Rotating before bounding: six Pauli strings on five qubits

Each site has a spin ½ with Pauli matrices X, Y, Z, and a string is a product of these. Enclose the lowest eigenvalue E₀ of
  (a) H = 3Y₁Z₄ + 3X₁Z₅ − Z₂Z₅ − 4X₂Y₅ + 3Y₂X₃Z₄ − 2X₃Z₄Y₅
  (b) H = 3Y₁Z₄ − 4X₁Z₅ − Z₂Z₅ + X₂Y₅ − 4Y₂X₃Z₄ + 4X₃Z₄Y₅
  (c) H = Y₁Z₄ + 3X₁Z₅ + Z₂Z₅ + 2X₂Y₅ + 3Y₂X₃Z₄ + X₃Z₄Y₅

Bounds, including intermediate ones, are rounded outwards (lower ones down, upper ones up). Percentages come from the rounded numbers as printed.

(a) A sum Σ aP of mutually anticommuting strings squares to Σ a², so it is at least −√(Σ a²). Splitting the terms into such groups,
  3Y₁Z₄ + 3X₁Z₅ ≥ −√(9 + 9) = −3√2
  3Y₂X₃Z₄ − 4X₂Y₅ ≥ −√(9 + 16) = −5
  −Z₂Z₅ − 2X₃Z₄Y₅ ≥ −√(1 + 4) = −√5
and E₀ ≥ −5 − 3√2 − √5 ≥ −11.4788.

A unitary U = exp(iθG/2) keeps the spectrum but changes this bound, so G and θ can be chosen to improve it. A string P that anticommutes with G becomes U†PU = cP + i·sPG, where c = cos θ and s = sin θ. G = X₁X₂X₅ with c = 0.6, s = −0.8 sends
  3Y₁Z₄ → 1.8Y₁Z₄ − 2.4Z₁X₂Z₄X₅, 3X₁Z₅ → 1.8X₁Z₅ + 2.4X₂Y₅, −4X₂Y₅ → −2.4X₂Y₅ + 3.2X₁Z₅, 3Y₂X₃Z₄ → 1.8Y₂X₃Z₄ − 2.4X₁Z₂X₃Z₄X₅, −2X₃Z₄Y₅ → −1.2X₃Z₄Y₅ + 1.6X₁X₂X₃Z₄Z₅
and gives H′ = 1.8Y₁Z₄ − 2.4Z₁X₂Z₄X₅ + 5X₁Z₅ − Z₂Z₅ + 1.8Y₂X₃Z₄ − 2.4X₁Z₂X₃Z₄X₅ − 1.2X₃Z₄Y₅ + 1.6X₁X₂X₃Z₄Z₅.

Grouping again,
  1.8Y₁Z₄ − 2.4X₁Z₂X₃Z₄X₅ + 5X₁Z₅ ≥ −5.831
  1.8Y₂X₃Z₄ − 2.4Z₁X₂Z₄X₅ ≥ −3
  −Z₂Z₅ + 1.6X₁X₂X₃Z₄Z₅ − 1.2X₃Z₄Y₅ ≥ −2.237
so E₀ ≥ −11.068.

For an upper bound, use the original H and take these blocks side by side (unnormalized, with Z = 1 on ↑):
  (2 − 5i)|↑↑↑⟩ + (4 + i)|↑↑↓⟩ + (−1 − 4i)|↑↓↑⟩ + (5 − 3i)|↑↓↓⟩ − 6|↓↑↑⟩ + (2 − 3i)|↓↑↓⟩ + (−3 + 2i)|↓↓↑⟩ + (−1 − 6i)|↓↓↓⟩ on sites 1, 2 and 5, with ⟨Y₁⟩ = −13/14, ⟨Y₂⟩ = −57/98, ⟨Y₅⟩ = 83/98, ⟨X₁Z₅⟩ = −5/14, ⟨X₂Y₅⟩ = 75/98, ⟨Z₂Z₅⟩ = 19/49
  |↑↑⟩ + |↓↑⟩ on sites 3 and 4, with ⟨Z₄⟩ = ⟨X₃Z₄⟩ = 1
A term's mean is the product of its parts' means in the blocks. This gives ⟨H⟩ = 3·(−13/14) + 3·(−5/14) − 19/49 − 4·(75/98) + 3·(−57/98) − 2·(83/98) = −1053/98 ≤ −10.7448.

Hence −11.068 ≤ E₀ ≤ −10.7448, a gap of 3.0% of the trial energy's depth below the spectrum's mean (at 0). Numerically (uncertified) E₀ ≈ −10.7717, so the lower bound has 92% of the slack.

(b) Grouping the terms,
  3Y₁Z₄ − 4X₁Z₅ ≥ −√(9 + 16) = −5
  −4Y₂X₃Z₄ + X₂Y₅ ≥ −√(16 + 1) = −√17
  −Z₂Z₅ + 4X₃Z₄Y₅ ≥ −√(1 + 16) = −√17
and E₀ ≥ −5 − 2√17 ≥ −13.2463.

G = X₁X₃Z₄X₅ with c = 0.6, s = 0.8 sends
  3Y₁Z₄ → 1.8Y₁Z₄ + 2.4Z₁X₃X₅, −4X₁Z₅ → −2.4X₁Z₅ + 3.2X₃Z₄Y₅, −Z₂Z₅ → −0.6Z₂Z₅ + 0.8X₁Z₂X₃Z₄Y₅, X₂Y₅ → 0.6X₂Y₅ + 0.8X₁X₂X₃Z₄Z₅, 4X₃Z₄Y₅ → 2.4X₃Z₄Y₅ + 3.2X₁Z₅
and gives H′ = 1.8Y₁Z₄ + 2.4Z₁X₃X₅ + 0.8X₁Z₅ + 5.6X₃Z₄Y₅ − 0.6Z₂Z₅ + 0.8X₁Z₂X₃Z₄Y₅ + 0.6X₂Y₅ + 0.8X₁X₂X₃Z₄Z₅ − 4Y₂X₃Z₄.
G = Z₂X₃Z₄X₅ with c = 0.6, s = −0.8 sends
  0.8X₁Z₅ → 0.48X₁Z₅ + 0.64X₁Z₂X₃Z₄Y₅, 5.6X₃Z₄Y₅ → 3.36X₃Z₄Y₅ − 4.48Z₂Z₅, −0.6Z₂Z₅ → −0.36Z₂Z₅ − 0.48X₃Z₄Y₅, 0.8X₁Z₂X₃Z₄Y₅ → 0.48X₁Z₂X₃Z₄Y₅ − 0.64X₁Z₅, −4Y₂X₃Z₄ → −2.4Y₂X₃Z₄ − 3.2X₂X₅
and gives H″ = 1.8Y₁Z₄ + 2.4Z₁X₃X₅ − 0.16X₁Z₅ + 1.12X₁Z₂X₃Z₄Y₅ + 2.88X₃Z₄Y₅ − 4.84Z₂Z₅ + 0.6X₂Y₅ + 0.8X₁X₂X₃Z₄Z₅ − 2.4Y₂X₃Z₄ − 3.2X₂X₅.

Grouping again,
  1.8Y₁Z₄ − 0.16X₁Z₅ + 1.12X₁Z₂X₃Z₄Y₅ ≥ −2.127
  −2.4Y₂X₃Z₄ − 3.2X₂X₅ + 0.8X₁X₂X₃Z₄Z₅ + 0.6X₂Y₅ ≥ −4.124
  2.4Z₁X₃X₅ − 4.84Z₂Z₅ + 2.88X₃Z₄Y₅ ≥ −6.123
so E₀ ≥ −12.374.

For an upper bound, use the original H and take these blocks side by side:
  6|↑↑⟩ + (3 − 5i)|↑↓⟩ + (3 − 5i)|↓↑⟩ − 6|↓↓⟩ on sites 1 and 5, with ⟨Y₁⟩ = ⟨Y₅⟩ = −6/7, ⟨Z₅⟩ = 0, ⟨X₁Z₅⟩ = 18/35
  4|↑⟩ + (1 + 4i)|↓⟩ on site 2, with ⟨X₂⟩ = 8/33, ⟨Y₂⟩ = 32/33, ⟨Z₂⟩ = −1/33
  |↑↑⟩ + |↓↑⟩ on sites 3 and 4, with ⟨Z₄⟩ = ⟨X₃Z₄⟩ = 1
This gives ⟨H⟩ = 3·(−6/7) − 4·(18/35) + (8/33)·(−6/7) − 4·(32/33) + 4·(−6/7) ≤ −12.1437.

Hence −12.374 ≤ E₀ ≤ −12.1437, a gap of 1.9% of the trial energy's depth below the spectrum's mean (at 0). Numerically E₀ ≈ −12.2387, so the lower bound has 59% of the slack.

(c) Grouping the terms,
  Y₁Z₄ + 3X₁Z₅ ≥ −√(1 + 9) = −√10
  3Y₂X₃Z₄ + 2X₂Y₅ ≥ −√(9 + 4) = −√13
  Z₂Z₅ + X₃Z₄Y₅ ≥ −√(1 + 1) = −√2
and E₀ ≥ −√2 − √10 − √13 ≥ −8.1821.

G = X₁X₂X₅ with c = 0.6, s = 0.8 sends
  Y₁Z₄ → 0.6Y₁Z₄ + 0.8Z₁X₂Z₄X₅, 3X₁Z₅ → 1.8X₁Z₅ − 2.4X₂Y₅, 2X₂Y₅ → 1.2X₂Y₅ + 1.6X₁Z₅, 3Y₂X₃Z₄ → 1.8Y₂X₃Z₄ + 2.4X₁Z₂X₃Z₄X₅, X₃Z₄Y₅ → 0.6X₃Z₄Y₅ + 0.8X₁X₂X₃Z₄Z₅
and gives H′ = 0.6Y₁Z₄ + 0.8Z₁X₂Z₄X₅ + 3.4X₁Z₅ − 1.2X₂Y₅ + Z₂Z₅ + 1.8Y₂X₃Z₄ + 2.4X₁Z₂X₃Z₄X₅ + 0.6X₃Z₄Y₅ + 0.8X₁X₂X₃Z₄Z₅.

Grouping again,
  0.6Y₁Z₄ + 2.4X₁Z₂X₃Z₄X₅ + 3.4X₁Z₅ ≥ −4.205
  1.8Y₂X₃Z₄ + 0.8Z₁X₂Z₄X₅ − 1.2X₂Y₅ ≥ −2.307
  Z₂Z₅ + 0.8X₁X₂X₃Z₄Z₅ + 0.6X₃Z₄Y₅ ≥ −1.415
so E₀ ≥ −7.927.

For an upper bound, use the original H and take these blocks side by side:
  3|↑↑⟩ + (−2 − 2i)|↑↓⟩ + (−2 − 2i)|↓↑⟩ − 3|↓↓⟩ on sites 1 and 5, with ⟨Y₁⟩ = ⟨Y₅⟩ = ⟨X₁Z₅⟩ = −12/17, ⟨Z₅⟩ = 0
  2|↑↑⟩ + (1 − 2i)|↓↑⟩ on sites 2 and 4, with ⟨X₂⟩ = 4/9, ⟨Z₂⟩ = −1/9, ⟨Z₄⟩ = 1, ⟨Y₂Z₄⟩ = −8/9
  |↑⟩ + |↓⟩ on site 3, with ⟨X₃⟩ = 1
This gives ⟨H⟩ = −12/17 + 3·(−12/17) + 2·(4/9)·(−12/17) + 3·(−8/9) − 12/17 = −116/17 ≤ −6.8235.

Hence −7.927 ≤ E₀ ≤ −6.8235, a gap of 16% of the trial energy's depth below the spectrum's mean (at 0). Numerically E₀ ≈ −7.2003, so the lower bound has 66% of the slack.